Thermal magnetization of the spin-½ Heisenberg antiferromagnet in a field on the simple cubic lattice at T = 12

The infinite simple cubic lattice has a site at each integer (x,y,z). Bonds join sites that differ by (1,0,0), (0,1,0) or (0,0,1). Each site has Pauli matrices σ = (X, Y, Z), and H is the sum of σᵢ·σⱼ over bonds and −4 Zᵢ over sites. Bound ⟨Z₁⟩, where spin 1 is on the site at (0,0,0), in any equilibrium state at temperature T = 12 that has all of H's symmetries.

Bounds are rounded outwards (lower ones down, upper ones up), unless marked "about". Gaps come from the printed numbers.

In equilibrium no local operator a can lower the free energy, which gives the energy–entropy balance ⟨a†[H,a]⟩/T ≥ ⟨a†a⟩ ln(⟨a†a⟩/⟨aa†⟩). The right side is convex, and so at least its tangent (1 + t)⟨a†a⟩ − c⟨aa†⟩ whenever c ≥ eᵗ.

Number the nearby sites 2 = (1,0,0), 3 = (−1,0,0), 4 = (0,1,0), 5 = (0,−1,0), 6 = (0,0,1), 7 = (0,0,−1), 8 = (2,0,0), 9 = (1,1,0), 10 = (1,−1,0), 11 = (1,0,1), 12 = (1,0,−1). Then [H, X₁] = −2iZ₁Y₂ − 2iZ₁Y₃ + 2iY₁Z₂ + 2iY₁Z₃ − 2iZ₁Y₄ − 2iZ₁Y₅ + 2iY₁Z₄ + 2iY₁Z₅ − 2iZ₁Y₆ − 2iZ₁Y₇ + 2iY₁Z₆ + 2iY₁Z₇ − 8iY₁ and [H, Z₁] = −2iY₁X₂ − 2iY₁X₃ + 2iX₁Y₂ + 2iX₁Y₃ − 2iY₁X₄ − 2iY₁X₅ + 2iX₁Y₄ + 2iX₁Y₅ − 2iY₁X₆ − 2iY₁X₇ + 2iX₁Y₆ + 2iX₁Y₇, and so on. Symmetry, with complex conjugation, reduces the averages needed below to m₁ = ⟨Z₁⟩, m₂ = ⟨Z₁Z₂⟩, m₃ = ⟨X₁X₂⟩, m₄ = ⟨Z₁Z₂Z₃⟩, m₅ = ⟨Z₁Z₂Z₄⟩, m₆ = ⟨Z₂Z₃⟩, m₇ = ⟨Z₂Z₄⟩, m₈ = ⟨X₁X₂Z₃⟩, m₉ = ⟨X₁X₂Z₄⟩, m₁₀ = ⟨X₂X₃⟩, m₁₁ = ⟨X₂X₄⟩, m₁₂ = ⟨Z₁X₂X₃⟩ and m₁₃ = ⟨Z₁X₂X₄⟩. Each inequality is scaled to whole numbers.

For a lower bound:
a = X₂ + iY₂ + Z₁X₂ + iZ₁Y₂ has ⟨a†a⟩ = 4 − 4m₂, ⟨aa†⟩ = 4 + 8m₁ + 4m₂ and ⟨a†[H,a]⟩ = −24 + 40m₁ − 16m₂ − 96m₃ − 8m₄ − 32m₅ + 8m₆ + 32m₇, and with t = 1/4, c = 9/7 gives −39 + 286m₁ + 185m₂ − 168m₃ − 14m₄ − 56m₅ + 14m₆ + 56m₇ ≥ 0.
a = X₁X₂ + iX₁Y₂ + iY₁X₂ − Y₁Y₂ has ⟨a†a⟩ = 4 − 8m₁ + 4m₂, ⟨aa†⟩ = 4 + 8m₁ + 4m₂ and ⟨a†[H,a]⟩ = −64 + 208m₁ − 144m₂ − 80m₃ + 16m₄ + 64m₅ − 16m₆ − 64m₇ + 16m₈ + 64m₉, and with t = −1/4, c = 11/14 gives −109 + 622m₁ − 249m₂ − 140m₃ + 28m₄ + 112m₅ − 28m₆ − 112m₇ + 28m₈ + 112m₉ ≥ 0.
a = X₂ + iY₂ − X₁Z₂ − iY₁Z₂ has ⟨a†a⟩ = 4 − 4m₁ − 4m₃, ⟨aa†⟩ = 4 + 4m₁ + 4m₃ and ⟨a†[H,a]⟩ = −24 + 72m₁ − 48m₂ − 64m₃ + 8m₁₀ + 32m₁₁, and with t = 1/2, c = 5/3 gives −2 + 28m₁ − 6m₂ + 11m₃ + m₁₀ + 4m₁₁ ≥ 0.
a = X₂ − X₁Z₂ − iY₁ + iZ₁Y₂ has ⟨a†a⟩ = 4 − 4m₂, ⟨aa†⟩ = 4 + 4m₂ and ⟨a†[H,a]⟩ = 8 − 48m₂ − 32m₃ + 8m₆ + 32m₇ − 16m₈ − 64m₉, and with t = 1/2, c = 5/3 gives 2 + 13m₂ − 4m₃ + m₆ + 4m₇ − 2m₈ − 8m₉ ≥ 0.
The positive operator (1 − X₂X₄)(1 − Y₂Y₄) gives 1 − m₇ − 2m₁₁ ≥ 0.
Added with weights 2, 1, 46, 12, 49, these make −206 + 2482m₁ + m₂ − 18m₃ + 12m₆ − m₇ + 4m₈ + 16m₉ + 46m₁₀ + 86m₁₁ ≥ 0. As no m exceeds 1 in size, m₁ ≥ 11/1241, about 0.009.

For an upper bound:
a = X₂ − iY₂ + X₁Z₂ − iY₁Z₂ has ⟨a†a⟩ = 4 + 4m₁ − 4m₃, ⟨aa†⟩ = 4 − 4m₁ + 4m₃ and ⟨a†[H,a]⟩ = 40 − 8m₁ − 48m₂ − 128m₃ + 8m₁₀ + 32m₁₁, and with t = 1, c = 11/4 gives 19 − 59m₁ − 12m₂ + 25m₃ + 2m₁₀ + 8m₁₁ ≥ 0.
a = X₂ − iY₂ − Z₁X₂ + iZ₁Y₂ has ⟨a†a⟩ = 4 − 4m₂, ⟨aa†⟩ = 4 − 8m₁ + 4m₂ and ⟨a†[H,a]⟩ = 40 − 40m₁ − 80m₂ − 96m₃ + 8m₄ + 32m₅ + 8m₆ + 32m₇, and with t = 1, c = 11/4 gives 19 − 76m₁ + 37m₂ − 24m₃ + 2m₄ + 8m₅ + 2m₆ + 8m₇ ≥ 0.
a = X₁Z₂ − iY₁Z₂ + Z₁X₂ − iZ₁Y₂ has ⟨a†a⟩ = 4 + 4m₁ + 4m₃, ⟨aa†⟩ = 4 − 4m₁ + 4m₃ and ⟨a†[H,a]⟩ = 32 − 8m₁ − 40m₂ − 88m₃ − 24m₈ − 96m₉ − 16m₁₀ − 64m₁₁ − 8m₁₂ − 32m₁₃, and with t = 1, c = 11/4 gives 17 − 59m₁ − 10m₂ − 13m₃ − 6m₈ − 24m₉ − 4m₁₀ − 16m₁₁ − 2m₁₂ − 8m₁₃ ≥ 0.
a = X₁Z₂ + iY₁Z₂ + Z₁X₂ + iZ₁Y₂ has ⟨a†a⟩ = 4 − 4m₁ + 4m₃, ⟨aa†⟩ = 4 + 4m₁ + 4m₃ and ⟨a†[H,a]⟩ = −32 + 72m₁ − 40m₂ − 152m₃ + 24m₈ + 96m₉ − 16m₁₀ − 64m₁₁ + 8m₁₂ + 32m₁₃, and with t = −1, c = 3/8 gives −7 + 45m₁ − 20m₂ − 67m₃ + 12m₈ + 48m₉ − 8m₁₀ − 32m₁₁ + 4m₁₂ + 16m₁₃ ≥ 0.
a = X₁X₂ − iX₁Y₂ − iY₁X₂ − Y₁Y₂ has ⟨a†a⟩ = 4 + 8m₁ + 4m₂, ⟨aa†⟩ = 4 − 8m₁ + 4m₂ and ⟨a†[H,a]⟩ = 64 + 48m₁ − 16m₂ − 80m₃ − 16m₄ − 64m₅ − 16m₆ − 64m₇ − 16m₈ − 64m₉, and with t = 3/2, c = 9/2 gives 10 − 39m₁ + 5m₂ − 5m₃ − m₄ − 4m₅ − m₆ − 4m₇ − m₈ − 4m₉ ≥ 0.
Added with weights 20, 7, 4, 3, 14, these make 700 − 2359m₁ − 11m₂ + 9m₃ − 2m₈ − 8m₉ + 4m₁₂ + 16m₁₃ ≥ 0. As no m exceeds 1 in size, m₁ ≤ 750/2359, about 0.318.

Imposing this for every a on k connected sites, at 12 equally spaced t up to ±1.1, with stationarity and positive density matrices on k + 1 sites, is a semidefinite program. Gaps are relative to the last interval's midpoint, 0.202.
k | shapes of k sites | unknown averages | m₁ ≥ | m₁ ≤ | gap | time
1 | 1 | 3 | −0.190 | 0.420 | 302% | 0.08 s
2 | 1 | 13 | 0.096 | 0.276 | 89% | 0.2 s
3 | 2 | 97 | 0.141 | 0.262 | 60% | 5 s

At k = 3, the range is [−1.000, 1.000] without the balance inequalities, [0.089, 0.446] with only the negative t, [0.133, 0.262] with only the positive t, and [0.140, 0.265] with four t up to ±0.9. Leaving out stationarity changes neither end by as much as 0.001. At other temperatures, with the t spaced to suit, it is [0.069, 0.078] at T = 48, [0.114, 0.147] at T = 24, [0.071, 0.421] at T = 6 and [−0.022, 0.553] at T = 3.